# Bounds from the two-particle reduced Hamiltonian: one C–N π bond and one C–O σ bond of cytosine

Cytosine (C₄H₅N₃O, SMILES Nc1cc[nH]c(=O)n1, with its heavy atoms numbered from the left). Bond lengths in Å: C6–O 1.21; C2–N8 1.31. We keep 4 electrons in 4 localized RHF/6-31G orbitals, and freeze the other 54. Filled in the mean field: 1 = σ(C6–O), 2 = π(C2–N8). Empty: 3 = π*(C2–N8), 4 = σ*(C6–O).

H = Σ h_pq E_pq + ½ Σ (pq|rs) (E_pq E_rs − δ_qr E_ps), where E_pq = a†_p↑ a_q↑ + a†_p↓ a_q↓. It is defined by these rounded integrals, in units of 10 millihartree, with h_pq = h_qp and (pq|rs) = (qp|rs) = (rs|pq). Any others are zero.
h11 = −267, h22 = −152, h33 = −83, h44 = −105, h14 = 2, h23 = 16
(11|11) = 90, (11|22) = 28, (11|33) = 20, (11|44) = 77, (22|22) = 50, (22|33) = 40, (22|44) = 29, (33|33) = 49, (33|44) = 20, (44|44) = 72
(14|14) = 18, (23|23) = 9
(11|14) = −9, (11|23) = −4, (22|14) = 4, (22|23) = −8, (33|14) = 2, (33|23) = 4, (44|14) = −6, (44|23) = −4
(14|23) = −1

Proved bounds are rounded outwards, and the gaps between them come from the printed numbers. Means, estimates and other approximate numbers below are rounded one at a time, so a list of them can miss its exact total in the last digit, and one that shows as zero may just be small. The bounds and gains that are used to compare choices come from unrounded coefficients, so a proof with rounded ones can differ from them. Choices that are combined are tuned again together, so their gains do not simply add.

The aim is to bound the lowest energy E of 4 electrons from below, with a proof that diagonalizes only a two-particle matrix.

## A trial state

H is small enough to diagonalize numerically, so we use the ground state and its energy to choose a short trial state, allowing up to nine configurations and 36 determinants in all. For an upper bound, mix these configurations, where |2200⟩ means a†_1↑ a†_1↓ a†_2↑ a†_2↓ acting on the vacuum, and so on:
φ1 = |2200⟩
φ2 = |0202⟩
φ3 = |2020⟩
The determinant |2200⟩ has the energy −2·267 − 2·152 + 90 + 50 + 4·28 = −586. By the Slater–Condon rules, the lower triangle of ⟨φi|H + 586|φj⟩ is
φ1: 0
φ2: 18, 310
φ3: 9, 0, 105
Take ψ = 20 φ1 − φ2 − 2 φ3. Then ⟨ψ|H + 586|ψ⟩ = −710 and ⟨ψ|ψ⟩ = 405, so E ≤ −586 − 710/405 ≤ −587.75.

## Putting every pair in the lowest pair state

Each of N particles belongs to N − 1 pairs, so H is the sum over all pairs of M/(N − 1), where M = h(1) + h(2) + (N − 1) v(1, 2) is Coleman's reduced Hamiltonian for two particles, and v is the repulsion. If M's lowest eigenvalue is m, then M − m is a sum of projectors on pair states, each of which contributes the square of an operator that removes a pair. There are N(N − 1)/2 pairs, so E ≥ N m/2.

Write s12 for the singlet pair state of orbitals 1 and 2, t12 for their triplets, and so on. The diagonal of M is 2 h_pp + (N − 1)(pp|pp) for s_pp, and h_pp + h_qq + (N − 1)((pp|qq) ± (pq|pq)) for s_pq and t_pq. All eigenvalues below include the off-diagonal elements too, and were bounded in exact arithmetic.

With N = 4 electrons, the diagonal is
s11 −264, s12 −335, s13 −290, s14 −87, s22 −154, s23 −88, s24 −170, s33 −19, s34 −128, s44 6
t12 −335, t13 −290, t14 −195, t23 −142, t24 −170, t34 −128
Its lowest singlet and triplet eigenvalues are at least −336.65 and −336.65, so E ≥ −2·336.65 = −673.3.

The same can be done with the 4 holes. The completely filled state has the energy −151. Holes repel each other as electrons do, and their one-particle matrix is minus the Fock matrix of that state, h′_pq = −h_pq − Σ_r (2 (pq|rr) − (pr|rq)):
h′11 = −55, h′22 = −83, h′33 = −117, h′44 = −201, h′14 = 1, h′23 = 4

With N = 4 holes, the diagonal is
s11 160, s12 −54, s13 −112, s14 29, s22 −16, s23 −53, s24 −197, s33 −87, s34 −258, s44 −186
t12 −54, t13 −112, t14 −79, t23 −107, t24 −197, t34 −258
Its lowest singlet and triplet eigenvalues are at least −259.33 and −259.33, so E ≥ −151 − 2·259.33 = −669.66.

Holes do better, so go on with holes. The bound is still about 81.9 below the upper bound.

## Limits on how the pairs can be distributed

From now on let s12 and t12 also stand for the mean numbers of hole pairs in those states, and n1 for the mean number of holes in orbital 1. Counting pairs gives 3 n1 = 2 s11 + Σ_q (s1q + t1q), over q ≠ 1. The bound lets all 6 pairs sit in one state, which fermions can't do. None of these quantities can be negative:
- 3 − Σ s, summed over all singlet states, which is half the excess of the total spin squared over its least value.
- 1 − n_p + s_pp, 2 − n_p − n_q + 2 s_pq and 6 − 3 n_p − 3 n_q + 2 t_pq, from squaring the operators that add a pair of holes (the D condition).
- n_p − 2 s_pp, n_p + s_pq − t_pq and 3 n_p − 3 s_pq − t_pq, from squaring the operators that flip a spin in p, or move a particle from p to q without or with a spin matrix (the G condition).
Subtracting any positive multiples of them from H only lowers it, and changes only the diagonal of M and a constant. Subtracting x s_pq or x t_pq lowers that element by 3x, and subtracting x n_p lowers each element by x for each of its particles in p.

Optimizing all 45 quantities together shows that they could raise the bound to about −596.15 (computed, not proved), and we look for a short proof that comes close to that. We add a few quantities at a time, and stop when the rest would close little of the gap to the upper bound.

## Round 1

The bound so far would be reached by about these numbers of pairs, after sharing out any under 0.1 among the rest:
s34 = 3, t34 = 3
They imply n ≈ (0.00, 0.00, 2.00, 2.00), against (0.00, 0.02, 1.98, 2.00) in ψ. By itself a quantity can help only if it is negative for these numbers, and it can be used most heavily if it is nearly zero in ψ. Each table has a selection of the quantities not yet subtracted. Of those that are clearly negative, it has up to seven that are most negative compared with their effect on M, and any with Σ s. Of those that are clearly positive, it has the one that is smallest in ψ. The last column is what each quantity would add alone, with the best multiples (computed, not proved).

| quantity | for these numbers | in ψ | gain |
| --- | --- | --- | --- |
| 1 − n3 + s33 | −1.00 | 0.01 | 46.9 |
| n3 − 2 s33 | 2.00 | 0.00 | 0.0 |
| 1 − n4 + s44 | −1.00 | 0.00 | 32.1 |
| 3 n3 − 3 s34 − t34 | −6.00 | 0.01 | 0.0 |
| 3 n4 − 3 s34 − t34 | −6.00 | 0.06 | 0.0 |

Optimizing these together, and leaving out those that add little, leads us to subtract
54.6(1 − n3 + s33) + 6.8(1 − n4 + s44)

This leaves the constant 61.4 to pay, and the diagonal of M becomes
s11 160, s12 −54, s13 −57.4, s14 35.8, s22 −16, s23 1.6, s24 −190.2, s33 −141.6, s34 −196.6, s44 −192.8
t12 −54, t13 −57.4, t14 −72.2, t23 −52.4, t24 −190.2, t34 −196.6
Its lowest singlet and triplet eigenvalues are at least −202.32 and −202.31, so E ≥ −151 − 2·202.32 − 61.4 = −617.04.

## Round 2

The bound so far would be reached by about these numbers of pairs, after sharing out any under 0.1 among the rest:
s24 = 0.74, s34 = 1.51, s44 = 1.49, t24 = 0.75, t34 = 1.51
They imply n ≈ (0.00, 0.50, 1.01, 2.50).

| quantity | for these numbers | in ψ | gain |
| --- | --- | --- | --- |
| 3 − Σ s | −0.74 | 0.00 | 0.0 |
| n2 − 2 s22 | 0.50 | 0.00 | 0.0 |
| 2 − n1 − n4 + 2 s14 | −0.50 | 0.00 | 15.9 |
| 6 − 3 n1 − 3 n4 + 2 t14 | −1.49 | 0.00 | 20.2 |
| 6 − 3 n2 − 3 n4 + 2 t24 | −1.48 | 0.01 | 0.0 |
| 3 n2 − 3 s24 − t24 | −1.48 | 0.00 | 0.0 |
| 6 − 3 n3 − 3 n4 + 2 t34 | −1.49 | 0.00 | 0.0 |
| 3 n3 − 3 s34 − t34 | −3.02 | 0.01 | 0.0 |

Optimizing these together with the ones subtracted earlier, and leaving out those that add little, leads us to subtract, in all,
29.9(1 − n3 + s33) + 44.8(1 − n4 + s44) + 17.9(6 − 3 n1 − 3 n4 + 2 t14)

This leaves the constant 182.1 to pay, and the diagonal of M becomes
s11 267.4, s12 −0.3, s13 −28.4, s14 181.2, s22 −16, s23 −23.1, s24 −98.5, s33 −116.9, s34 −129.6, s44 −123.4
t12 −0.3, t13 −28.4, t14 −34.2, t23 −77.1, t24 −98.5, t34 −129.6
Its lowest singlet and triplet eigenvalues are at least −131.91 and −131.91, so E ≥ −151 − 2·131.91 − 182.1 = −596.92.

## Where the slack is

As we saw, all the quantities together give about −596.15. They only change the diagonal of M. The full D, Q and G conditions, whose squares also mix different orbitals, would give about −587.88 with the same limit on the spin (both computed, not proved).

The lower bound is at most 9.17 below the upper bound. Evaluating each nonnegative part in ψ shows where that slack lies.

| part | slack |
| --- | --- |
| 29.9(1 − n3 + s33) | 0.30 |
| 44.8(1 − n4 + s44) | 0.11 |
| 17.9(6 − 3 n1 − 3 n4 + 2 t14) | 0.00 |
| the pairs above the lowest eigenvalue of M | 8.76 |

## Result

So −596.92 ≤ E ≤ −587.75 is proved for this Hamiltonian. The window is 9.17 wide (about 92 millihartree). Diagonalizing in floating point gives E ≈ −587.87, which isn't part of the proof.

# The same method for 4 electrons in 4 orbitals of cytosine with its C6–O bond stretched to 1.65 Å

Cytosine (C₄H₅N₃O, SMILES Nc1cc[nH]c(=O)n1, with its heavy atoms numbered from the left), with its C6–O bond stretched from 1.21 to 1.65 Å. Bond lengths in Å: C6–N8 1.35; C2–N8 1.31. We keep 4 electrons in 4 localized RHF/6-31G orbitals, and freeze the other 54. Filled in the mean field: 1 = σ(C6–O), 2 = π(C2–N8–C6). Empty: 3 = π*(C2–N8), 4 = σ*(C6–O).

H = Σ h_pq E_pq + ½ Σ (pq|rs) (E_pq E_rs − δ_qr E_ps), where E_pq = a†_p↑ a_q↑ + a†_p↓ a_q↓. It is defined by these rounded integrals, in units of 10 millihartree, with h_pq = h_qp and (pq|rs) = (qp|rs) = (rs|pq). Any others are zero.
h11 = −185, h22 = −154, h33 = −81, h44 = −114, h14 = −13, h23 = 14
(11|11) = 65, (11|22) = 28, (11|33) = 19, (11|44) = 61, (22|22) = 49, (22|33) = 39, (22|44) = 25, (33|33) = 49, (33|44) = 17, (44|44) = 67
(12|12) = 1, (14|14) = 18, (23|23) = 8
(11|14) = 3, (11|23) = −4, (22|14) = 6, (22|23) = −7, (33|14) = 3, (33|23) = 4, (44|14) = −8, (44|23) = −3
(14|23) = −1

The aim is to bound the lowest energy E of 4 electrons from below, with a proof that diagonalizes only a two-particle matrix.

## A trial state

H is small enough to diagonalize numerically, so we use the ground state and its energy to choose a short trial state, allowing up to nine configurations and 36 determinants in all. For an upper bound, mix these configurations, where |↑20↓⟩ means a†_1↑ a†_2↑ a†_2↓ a†_4↓ acting on the vacuum, and so on:
φ1 = |2200⟩
φ2 = |0202⟩
φ3 = |2020⟩
φ4 = |↑20↓⟩ − |↓20↑⟩
The determinant |2200⟩ has the energy −2·185 − 2·154 + 65 + 49 + 4·28 − 2·1 = −454. By the Slater–Condon rules, the lower triangle of ⟨φi|H + 454|φj⟩ is
φ1: 0
φ2: 18, 134
φ3: 8, 0, 112
φ4: 4, −18, 0, 160
Take ψ = 50 φ1 − 7 φ2 − 3 φ3 − 2 φ4. Then ⟨ψ|H + 454|ψ⟩ = −8090 and ⟨ψ|ψ⟩ = 2566, so E ≤ −454 − 8090/2566 ≤ −457.15.

## Putting every pair in the lowest pair state

All eigenvalues below include the off-diagonal elements too, and were bounded in exact arithmetic.

With N = 4 electrons, the diagonal is
s11 −175, s12 −252, s13 −209, s14 −62, s22 −161, s23 −94, s24 −193, s33 −15, s34 −144, s44 −27
t12 −258, t13 −209, t14 −170, t23 −142, t24 −193, t34 −144
Its lowest singlet and triplet eigenvalues are at least −252.64 and −258.58, so E ≥ −2·258.58 = −517.16.

The same can be done with the 4 holes. The completely filled state has the energy −136. Holes repel each other as electrons do, and their one-particle matrix is minus the Fock matrix of that state, h′_pq = −h_pq − Σ_r (2 (pq|rr) − (pr|rq)):
h′11 = −77, h′22 = −70, h′33 = −110, h′44 = −141, h′23 = 3

With N = 4 holes, the diagonal is
s11 41, s12 −60, s13 −130, s14 19, s22 7, s23 −39, s24 −136, s33 −73, s34 −200, s44 −81
t12 −66, t13 −130, t14 −89, t23 −87, t24 −136, t34 −200
Its lowest singlet and triplet eigenvalues are at least −201.62 and −201.62, so E ≥ −136 − 2·201.62 = −539.24.

Electrons do better, so go on with electrons. The bound is still about 60.0 below the upper bound.

## Limits on how the pairs can be distributed

From now on let s12 and t12 also stand for the mean numbers of electron pairs in those states, and n1 for the mean number of electrons in orbital 1. Counting pairs gives 3 n1 = 2 s11 + Σ_q (s1q + t1q), over q ≠ 1. None of these quantities can be negative:
- 3 − Σ s, summed over all singlet states, which is half the excess of the total spin squared over its least value.
- 1 − n_p + s_pp, 2 − n_p − n_q + 2 s_pq and 6 − 3 n_p − 3 n_q + 2 t_pq, from squaring the operators that add a pair of electrons (the Q condition).
- n_p − 2 s_pp, n_p + s_pq − t_pq and 3 n_p − 3 s_pq − t_pq, from squaring the operators that flip a spin in p, or move a particle from p to q without or with a spin matrix (the G condition).
Subtracting x s_pq or x t_pq lowers that element by 3x, and subtracting x n_p lowers each element by x for each of its particles in p.

Optimizing all 45 quantities together shows that they could raise the bound to about −463.54 (computed, not proved), and we look for a short proof that comes close to that.

## Round 1

The bound so far would be reached by about these numbers of pairs, after sharing out any under 0.1 among the rest:
t12 = 6
They imply n ≈ (2.00, 2.00, 0.00, 0.00), against (1.96, 1.99, 0.01, 0.04) in ψ. The last column is what each quantity would add alone, with the best multiples (computed, not proved).

| quantity | for these numbers | in ψ | gain |
| --- | --- | --- | --- |
| 3 − Σ s | 3.00 | 0.00 | 0.0 |
| 1 − n1 + s11 | −1.00 | 0.02 | 33.4 |
| 1 − n2 + s22 | −1.00 | 0.00 | 44.7 |
| 2 − n1 − n2 + 2 s12 | −2.00 | 0.00 | 2.0 |
| n1 + s12 − t12 | −4.00 | 0.01 | 4.0 |
| n2 + s12 − t12 | −4.00 | 0.04 | 3.9 |

Optimizing these together, and leaving out those that add little, leads us to subtract
12.7(1 − n1 + s11) + 38.9(1 − n2 + s22)

This leaves the constant 51.6 to pay, and the diagonal of M becomes
s11 −187.7, s12 −200.4, s13 −196.3, s14 −49.3, s22 −199.9, s23 −55.1, s24 −154.1, s33 −15, s34 −144, s44 −27
t12 −206.4, t13 −196.3, t14 −157.3, t23 −103.1, t24 −154.1, t34 −144
Its lowest singlet and triplet eigenvalues are at least −207.46 and −207.46, so E ≥ −2·207.46 − 51.6 = −466.52.

## Round 2

The bound so far would be reached by about these numbers of pairs, after sharing out any under 0.1 among the rest:
s11 = 1, s22 = 0.91, t12 = 3.95, t13 = 0.14
They imply n ≈ (2.03, 1.92, 0.05, 0.00).

| quantity | for these numbers | in ψ | gain |
| --- | --- | --- | --- |
| 3 − Σ s | 1.09 | 0.00 | 0.0 |
| 2 − n1 − n2 + 2 s12 | −1.95 | 0.00 | 1.8 |
| n1 + s12 − t12 | −1.92 | 0.01 | 1.8 |
| n2 + s12 − t12 | −2.03 | 0.04 | 1.9 |
| 2 − n1 − n3 + 2 s13 | −0.08 | 0.04 | 0.0 |
| n3 + s13 − t13 | −0.09 | 0.00 | 0.1 |
| 6 − 3 n1 − 3 n4 + 2 t14 | −0.09 | 0.00 | 0.3 |

Optimizing these together with the ones subtracted earlier, and leaving out those that add little, leads us to subtract, in all,
23.8(1 − n1 + s11) + 26(1 − n2 + s22) + (n1 + s12 − t12) + 4.1(6 − 3 n1 − 3 n4 + 2 t14)

This leaves the constant 74.4 to pay, and the diagonal of M becomes
s11 −176.2, s12 −193.9, s13 −173.9, s14 −14.6, s22 −187, s23 −68, s24 −154.7, s33 −15, s34 −131.7, s44 −2.4
t12 −193.9, t13 −173.9, t14 −147.2, t23 −116, t24 −154.7, t34 −131.7
Its lowest singlet and triplet eigenvalues are at least −194.96 and −194.96, so E ≥ −2·194.96 − 74.4 = −464.32.

## Where the slack is

As we saw, all the quantities together give about −463.54. They only change the diagonal of M. The full D, Q and G conditions, whose squares also mix different orbitals, would give about −457.31 with the same limit on the spin (both computed, not proved).

The lower bound is at most 7.17 below the upper bound.

| part | slack |
| --- | --- |
| 23.8(1 − n1 + s11) | 0.45 |
| 26(1 − n2 + s22) | 0.09 |
| (n1 + s12 − t12) | 0.01 |
| 4.1(6 − 3 n1 − 3 n4 + 2 t14) | 0.00 |
| the pairs above the lowest eigenvalue of M | 6.61 |
| rounding of the total and of the rows above | 0.01 |

## Result

So −464.32 ≤ E ≤ −457.15 is proved for this Hamiltonian. The window is 7.17 wide (about 72 millihartree). Diagonalizing in floating point gives E ≈ −457.30, which isn't part of the proof.

# The same method for 4 electrons in 4 orbitals of cytosine with its C6–O bond stretched to 2.85 Å

Cytosine (C₄H₅N₃O, SMILES Nc1cc[nH]c(=O)n1, with its heavy atoms numbered from the left), with its C6–O bond stretched from 1.21 to 2.85 Å. It lies in the xy plane. Bond lengths in Å: C6–N8 1.35; C2–N8 1.31. We keep 4 electrons in 4 localized RHF/6-31G orbitals, and freeze the other 54. Filled in the mean field: 1 = sp(C6), 2 = πz(C2–N8–C6). Empty: 3 = πz*(C2–N8), 4 = p(O).

H = Σ h_pq E_pq + ½ Σ (pq|rs) (E_pq E_rs − δ_qr E_ps), where E_pq = a†_p↑ a_q↑ + a†_p↓ a_q↓. It is defined by these rounded integrals, in units of 10 millihartree, with h_pq = h_qp and (pq|rs) = (qp|rs) = (rs|pq). Any others are zero.
h11 = −163, h22 = −153, h33 = −82, h44 = −68, h14 = 14, h23 = 15
(11|11) = 64, (11|22) = 30, (11|33) = 20, (11|44) = 26, (22|22) = 48, (22|33) = 39, (22|44) = 15, (33|33) = 49, (33|44) = 11, (44|44) = 77
(12|12) = 1, (14|14) = 3, (23|23) = 8
(11|14) = −8, (11|23) = −4, (22|14) = −3, (22|23) = −7, (33|14) = −2, (33|23) = 4, (44|14) = 8, (44|23) = −1
(14|23) = 1

The aim is to bound the lowest energy E of 4 electrons from below, with a proof that diagonalizes only a two-particle matrix.

## A trial state

H is small enough to diagonalize numerically, so we use the ground state and its energy to choose a short trial state, allowing up to nine configurations and 36 determinants in all. For an upper bound, mix these configurations, where |2200⟩ means a†_1↑ a†_1↓ a†_2↑ a†_2↓ acting on the vacuum, and so on:
φ1 = |2200⟩
φ2 = |2020⟩
The determinant |2200⟩ has the energy −2·163 − 2·153 + 64 + 48 + 4·30 − 2·1 = −402. By the Slater–Condon rules, the lower triangle of ⟨φi|H + 402|φj⟩ is
φ1: 0
φ2: 8, 105
Take ψ = 50 φ1 − 4 φ2. Then ⟨ψ|H + 402|ψ⟩ = −1520 and ⟨ψ|ψ⟩ = 2516, so E ≤ −402 − 1520/2516 ≤ −402.60.

## Putting every pair in the lowest pair state

All eigenvalues below include the off-diagonal elements too, and were bounded in exact arithmetic.

With N = 4 electrons, the diagonal is
s11 −134, s12 −223, s13 −185, s14 −144, s22 −162, s23 −94, s24 −176, s33 −17, s34 −117, s44 95
t12 −229, t13 −185, t14 −162, t23 −142, t24 −176, t34 −117
Its lowest singlet and triplet eigenvalues are at least −223.73 and −229.66, so E ≥ −2·229.66 = −459.32.

The same can be done with the 4 holes. The completely filled state has the energy −154. Holes repel each other as electrons do, and their one-particle matrix is minus the Fock matrix of that state, h′_pq = −h_pq − Σ_r (2 (pq|rr) − (pr|rq)):
h′11 = −49, h′22 = −54, h′33 = −99, h′44 = −110, h′14 = −4, h′23 = −2

With N = 4 holes, the diagonal is
s11 94, s12 −10, s13 −88, s14 −72, s22 36, s23 −12, s24 −119, s33 −51, s34 −176, s44 11
t12 −16, t13 −88, t14 −90, t23 −60, t24 −119, t34 −176
Its lowest singlet and triplet eigenvalues are at least −177.5 and −177.5, so E ≥ −154 − 2·177.5 = −509.

Electrons do better, so go on with electrons. The bound is still about 56.7 below the upper bound.

## Limits on how the pairs can be distributed

From now on let s12 and t12 also stand for the mean numbers of electron pairs in those states, and n1 for the mean number of electrons in orbital 1. Counting pairs gives 3 n1 = 2 s11 + Σ_q (s1q + t1q), over q ≠ 1. None of these quantities can be negative:
- 3 − Σ s, summed over all singlet states, which is half the excess of the total spin squared over its least value.
- 1 − n_p + s_pp, 2 − n_p − n_q + 2 s_pq and 6 − 3 n_p − 3 n_q + 2 t_pq, from squaring the operators that add a pair of electrons (the Q condition).
- n_p − 2 s_pp, n_p + s_pq − t_pq and 3 n_p − 3 s_pq − t_pq, from squaring the operators that flip a spin in p, or move a particle from p to q without or with a spin matrix (the G condition).
Subtracting x s_pq or x t_pq lowers that element by 3x, and subtracting x n_p lowers each element by x for each of its particles in p.

Optimizing all 45 quantities together shows that they could raise the bound to about −409.28 (computed, not proved), and we look for a short proof that comes close to that.

## Round 1

The bound so far would be reached by about these numbers of pairs, after sharing out any under 0.1 among the rest:
t12 = 6
They imply n ≈ (2.00, 2.00, 0.00, 0.00), against (2.00, 1.99, 0.01, 0.00) in ψ. The last column is what each quantity would add alone, with the best multiples (computed, not proved).

| quantity | for these numbers | in ψ | gain |
| --- | --- | --- | --- |
| 3 − Σ s | 3.00 | 0.00 | 0.0 |
| 1 − n1 + s11 | −1.00 | 0.00 | 42.2 |
| 1 − n2 + s22 | −1.00 | 0.01 | 30.9 |
| 2 − n1 − n2 + 2 s12 | −2.00 | 0.00 | 2.0 |
| n1 + s12 − t12 | −4.00 | 0.01 | 3.9 |
| n2 + s12 − t12 | −4.00 | 0.00 | 3.9 |

Optimizing these together, and leaving out those that add little, leads us to subtract
39.1(1 − n1 + s11) + 10.7(1 − n2 + s22)

This leaves the constant 49.8 to pay, and the diagonal of M becomes
s11 −173.1, s12 −173.2, s13 −145.9, s14 −104.9, s22 −172.7, s23 −83.3, s24 −165.3, s33 −17, s34 −117, s44 95
t12 −179.2, t13 −145.9, t14 −122.9, t23 −131.3, t24 −165.3, t34 −117
Its lowest singlet and triplet eigenvalues are at least −180.91 and −180.95, so E ≥ −2·180.95 − 49.8 = −411.7.

## Round 2

The bound so far would be reached by about these numbers of pairs, after sharing out any under 0.1 among the rest:
s11 = 0.74, s22 = 1.11, t12 = 3.75, t24 = 0.4
They imply n ≈ (1.74, 2.12, 0.00, 0.13).

| quantity | for these numbers | in ψ | gain |
| --- | --- | --- | --- |
| 3 − Σ s | 1.15 | 0.00 | 0.0 |
| 2 − n1 − n2 + 2 s12 | −1.87 | 0.00 | 1.8 |
| n1 + s12 − t12 | −2.01 | 0.01 | 1.9 |
| n2 + s12 − t12 | −1.63 | 0.00 | 1.5 |
| 2 − n2 − n3 + 2 s23 | −0.12 | 0.00 | 0.1 |
| 6 − 3 n2 − 3 n3 + 2 t23 | −0.37 | 0.00 | 0.4 |
| 2 − n2 − n4 + 2 s24 | −0.26 | 0.01 | 0.4 |
| n4 + s24 − t24 | −0.27 | 0.00 | 0.4 |

Optimizing these together with the ones subtracted earlier, and leaving out those that add little, leads us to subtract, in all,
30(1 − n1 + s11) + 17.3(1 − n2 + s22) + (n1 + s12 − t12) + 2.1(6 − 3 n2 − 3 n3 + 2 t23)

This leaves the constant 59.9 to pay, and the diagonal of M becomes
s11 −166, s12 −173.4, s13 −149.7, s14 −115, s22 −166.7, s23 −64.1, s24 −152.4, s33 −4.4, s34 −110.7, s44 95
t12 −173.4, t13 −149.7, t14 −133, t23 −124.7, t24 −152.4, t34 −110.7
Its lowest singlet and triplet eigenvalues are at least −174.75 and −174.75, so E ≥ −2·174.75 − 59.9 = −409.4.

## Where the slack is

As we saw, all the quantities together give about −409.28. They only change the diagonal of M. The full D, Q and G conditions, whose squares also mix different orbitals, would give about −402.75 with the same limit on the spin (both computed, not proved).

The lower bound is at most 6.80 below the upper bound.

| part | slack |
| --- | --- |
| 30(1 − n1 + s11) | 0.00 |
| 17.3(1 − n2 + s22) | 0.11 |
| (n1 + s12 − t12) | 0.01 |
| 2.1(6 − 3 n2 − 3 n3 + 2 t23) | 0.00 |
| the pairs above the lowest eigenvalue of M | 6.67 |
| rounding of the total and of the rows above | 0.01 |

## Result

So −409.40 ≤ E ≤ −402.60 is proved for this Hamiltonian. The window is 6.80 wide (about 68 millihartree). Diagonalizing in floating point gives E ≈ −402.75, which isn't part of the proof.

# The same method for the π electrons of vinyl acetate with its C2–O3 bond stretched to 1.65 Å

Vinyl acetate (C₄H₆O₂, SMILES C=COC(C)=O, with its heavy atoms numbered from the left), with its C2–O3 bond stretched from 1.38 to 1.65 Å. Bond lengths in Å: C1–C2 1.32; C4–O6 1.20. We keep 6 electrons in 5 localized RHF/6-31G orbitals, and freeze the other 40. Filled in the mean field: 1 = p(O3), 2 = π(C4–O6), 3 = π(C1–C2). Empty: 4 = π*(C1–C2), 5 = π*(C4–O6).

H = Σ h_pq E_pq + ½ Σ (pq|rs) (E_pq E_rs − δ_qr E_ps), where E_pq = a†_p↑ a_q↑ + a†_p↓ a_q↓. It is defined by these rounded integrals, in units of 10 millihartree, with h_pq = h_qp and (pq|rs) = (qp|rs) = (rs|pq). Any others are zero.
h11 = −225, h22 = −196, h33 = −166, h44 = −138, h55 = −161, h12 = −5, h13 = −5, h14 = −5, h15 = 7, h23 = 1, h25 = −1, h34 = 16, h35 = 1, h45 = 1
(11|11) = 71, (11|22) = 27, (11|33) = 24, (11|44) = 25, (11|55) = 36, (22|22) = 60, (22|33) = 15, (22|44) = 16, (22|55) = 50, (33|33) = 46, (33|44) = 47, (33|55) = 17, (44|44) = 50, (44|55) = 17, (55|55) = 55
(12|12) = 1, (14|14) = 1, (15|15) = 5, (25|25) = 14, (34|34) = 14
(11|14) = 6, (11|15) = −11, (11|25) = 6, (11|34) = −5, (11|45) = −2, (22|12) = −1, (22|14) = 1, (22|15) = 6, (22|25) = −11, (22|34) = −3, (22|35) = −1, (33|14) = −2, (33|15) = −2, (33|25) = 1, (33|34) = −1, (33|35) = 1, (44|14) = −2, (44|15) = −2, (44|25) = 1, (44|35) = 1, (55|12) = 1, (55|14) = 2, (55|15) = 5, (55|23) = −1, (55|25) = 2, (55|34) = −3, (55|35) = −1
(12|15) = 1, (12|25) = 3, (13|34) = −1, (14|15) = −1, (14|25) = 1, (15|45) = 1, (34|45) = 1

The aim is to bound the lowest energy E of 6 electrons from below, with a proof that diagonalizes only a two-particle matrix.

## A trial state

H is small enough to diagonalize numerically, so we use the ground state and its energy to choose a short trial state, allowing up to nine configurations and 36 determinants in all. For an upper bound, mix these configurations, where |22↑↓0⟩ means a†_1↑ a†_1↓ a†_2↑ a†_2↓ a†_3↑ a†_4↓ acting on the vacuum, and so on:
φ1 = |22200⟩
φ2 = |22020⟩
φ3 = |20202⟩
φ4 = |02202⟩
φ5 = |20022⟩
φ6 = |22↑↓0⟩ − |22↓↑0⟩
The determinant |22200⟩ has the energy −2·225 − 2·196 − 2·166 + 71 + 60 + 46 + 4·27 + 4·24 + 4·15 − 2·1 = −735. By the Slater–Condon rules, the lower triangle of ⟨φi|H + 735|φj⟩ is
φ1: 0
φ2: 14, 66
φ3: 14, 0, 101
φ4: 5, 0, 1, 150
φ5: 0, 14, 14, 0, 163
φ6: −2, 0, 0, 0, 0, 92
Take ψ = 50 φ1 − 10 φ2 − 7 φ3 − 2 φ4 + φ5 + φ6. Then ⟨ψ|H + 735|ψ⟩ = −13044 and ⟨ψ|ψ⟩ = 2656, so E ≤ −735 − 13044/2656 ≤ −739.91.

## Putting every pair in the lowest pair state

All eigenvalues below include the off-diagonal elements too, and were bounded in exact arithmetic.

With N = 6 electrons, the diagonal is
s11 −95, s12 −281, s13 −271, s14 −233, s15 −181, s22 −92, s23 −287, s24 −254, s25 −37, s33 −102, s34 1, s35 −242, s44 −26, s45 −214, s55 −47
t12 −291, t13 −271, t14 −243, t15 −231, t23 −287, t24 −254, t25 −177, t34 −139, t35 −242, t45 −214
Its lowest singlet and triplet eigenvalues are at least −304 and −304.31, so E ≥ −3·304.31 = −912.93.

The same can be done with the 4 holes. The completely filled state has the energy −464. Holes repel each other as electrons do, and their one-particle matrix is minus the Fock matrix of that state, h′_pq = −h_pq − Σ_r (2 (pq|rr) − (pr|rq)):
h′11 = −63, h′22 = −65, h′33 = −72, h′44 = −107, h′55 = −115, h′12 = 4, h′13 = 5, h′14 = −1, h′15 = −2, h′23 = 1, h′25 = −5, h′34 = 7, h′45 = 2

With N = 4 holes, the diagonal is
s11 87, s12 −44, s13 −63, s14 −92, s15 −55, s22 50, s23 −92, s24 −124, s25 12, s33 −6, s34 4, s35 −136, s44 −64, s45 −171, s55 −65
t12 −50, t13 −63, t14 −98, t15 −85, t23 −92, t24 −124, t25 −72, t34 −80, t35 −136, t45 −171
Its lowest singlet and triplet eigenvalues are at least −172.85 and −172.18, so E ≥ −464 − 2·172.85 = −809.7.

Holes do better, so go on with holes. The bound is still about 69.8 below the upper bound.

## Limits on how the pairs can be distributed

From now on let s12 and t12 also stand for the mean numbers of hole pairs in those states, and n1 for the mean number of holes in orbital 1. Counting pairs gives 3 n1 = 2 s11 + Σ_q (s1q + t1q), over q ≠ 1. None of these quantities can be negative:
- 3 − Σ s, summed over all singlet states, which is half the excess of the total spin squared over its least value.
- 1 − n_p + s_pp, 2 − n_p − n_q + 2 s_pq and 6 − 3 n_p − 3 n_q + 2 t_pq, from squaring the operators that add a pair of holes (the D condition).
- n_p − 2 s_pp, n_p + s_pq − t_pq and 3 n_p − 3 s_pq − t_pq, from squaring the operators that flip a spin in p, or move a particle from p to q without or with a spin matrix (the G condition).
Subtracting x s_pq or x t_pq lowers that element by 3x, and subtracting x n_p lowers each element by x for each of its particles in p.

Optimizing all 71 quantities together shows that they could raise the bound to about −752.70 (computed, not proved), and we look for a short proof that comes close to that.

## Round 1

The bound so far would be reached by about these numbers of pairs, after sharing out any under 0.1 among the rest:
s45 = 6
They imply n ≈ (0.00, 0.00, 0.00, 2.00, 2.00), against (0.00, 0.04, 0.08, 1.92, 1.96) in ψ. The last column is what each quantity would add alone, with the best multiples (computed, not proved).

| quantity | for these numbers | in ψ | gain |
| --- | --- | --- | --- |
| 3 − Σ s | −3.00 | 0.00 | 0.7 |
| 1 − n4 + s44 | −1.00 | 0.04 | 29.4 |
| 1 − n5 + s55 | −1.00 | 0.02 | 40.2 |
| n5 − 2 s55 | 2.00 | 0.00 | 0.0 |
| 6 − 3 n4 − 3 n5 + 2 t45 | −6.00 | 0.00 | 0.7 |
| 3 n4 − 3 s45 − t45 | −12.00 | 0.12 | 1.3 |
| 3 n5 − 3 s45 − t45 | −12.00 | 0.23 | 1.3 |

Optimizing these together, and leaving out those that add little, leads us to subtract
28.3(1 − n4 + s44) + 29.9(1 − n5 + s55)

This leaves the constant 58.2 to pay, and the diagonal of M becomes
s11 87, s12 −44, s13 −63, s14 −63.7, s15 −25.1, s22 50, s23 −92, s24 −95.7, s25 41.9, s33 −6, s34 32.3, s35 −106.1, s44 −92.3, s45 −112.8, s55 −94.9
t12 −50, t13 −63, t14 −69.7, t15 −55.1, t23 −92, t24 −95.7, t25 −42.1, t34 −51.7, t35 −106.1, t45 −112.8
Its lowest singlet and triplet eigenvalues are at least −116.53 and −115.33, so E ≥ −464 − 2·116.53 − 58.2 = −755.26.

## Round 2

The bound so far would be reached by about these numbers of pairs, after sharing out any under 0.1 among the rest:
s15 = 0.12, s35 = 0.87, s44 = 0.35, s45 = 3.4, s55 = 1.26
They imply n ≈ (0.04, 0.00, 0.29, 1.37, 2.30).

| quantity | for these numbers | in ψ | gain |
| --- | --- | --- | --- |
| 3 − Σ s | −3.00 | 0.00 | 1.2 |
| 3 n1 − 3 s14 − t14 | 0.12 | 0.00 | 0.0 |
| 6 − 3 n1 − 3 n5 + 2 t15 | −1.03 | 0.11 | 0.4 |
| 6 − 3 n3 − 3 n5 + 2 t35 | −1.78 | 0.12 | 0.6 |
| 3 n3 − 3 s35 − t35 | −1.74 | 0.00 | 0.5 |
| 6 − 3 n4 − 3 n5 + 2 t45 | −5.01 | 0.00 | 1.0 |
| 3 n4 − 3 s45 − t45 | −6.10 | 0.12 | 1.3 |
| 3 n5 − 3 s45 − t45 | −3.29 | 0.23 | 0.6 |

Optimizing these together with the ones subtracted earlier, and leaving out those that add little, leads us to subtract, in all,
28.3(1 − n4 + s44) + 29.7(1 − n5 + s55) + 1.1(3 n3 − 3 s35 − t35) + 0.4(3 n4 − 3 s45 − t45)

This leaves the constant 58 to pay, and the diagonal of M becomes
s11 87, s12 −44, s13 −66.3, s14 −64.9, s15 −25.3, s22 50, s23 −95.3, s24 −96.9, s25 41.7, s33 −12.6, s34 27.8, s35 −99.7, s44 −94.7, s45 −110.6, s55 −94.7
t12 −50, t13 −66.3, t14 −70.9, t15 −55.3, t23 −95.3, t24 −96.9, t25 −42.3, t34 −56.2, t35 −106.3, t45 −113
Its lowest singlet and triplet eigenvalues are at least −115.55 and −115.58, so E ≥ −464 − 2·115.58 − 58 = −753.16.

## Where the slack is

As we saw, all the quantities together give about −752.70. They only change the diagonal of M. The full D, Q and G conditions, whose squares also mix different orbitals, would give about −740.18 with the same limit on the spin (both computed, not proved).

The lower bound is at most 13.25 below the upper bound.

| part | slack |
| --- | --- |
| 28.3(1 − n4 + s44) | 1.08 |
| 29.7(1 − n5 + s55) | 0.60 |
| 1.1(3 n3 − 3 s35 − t35) | 0.00 |
| 0.4(3 n4 − 3 s45 − t45) | 0.05 |
| the pairs above the lowest eigenvalue of M | 11.52 |

## Result

So −753.16 ≤ E ≤ −739.91 is proved for this Hamiltonian. The window is 13.25 wide (about 133 millihartree). Diagonalizing in floating point gives E ≈ −740.10, which isn't part of the proof.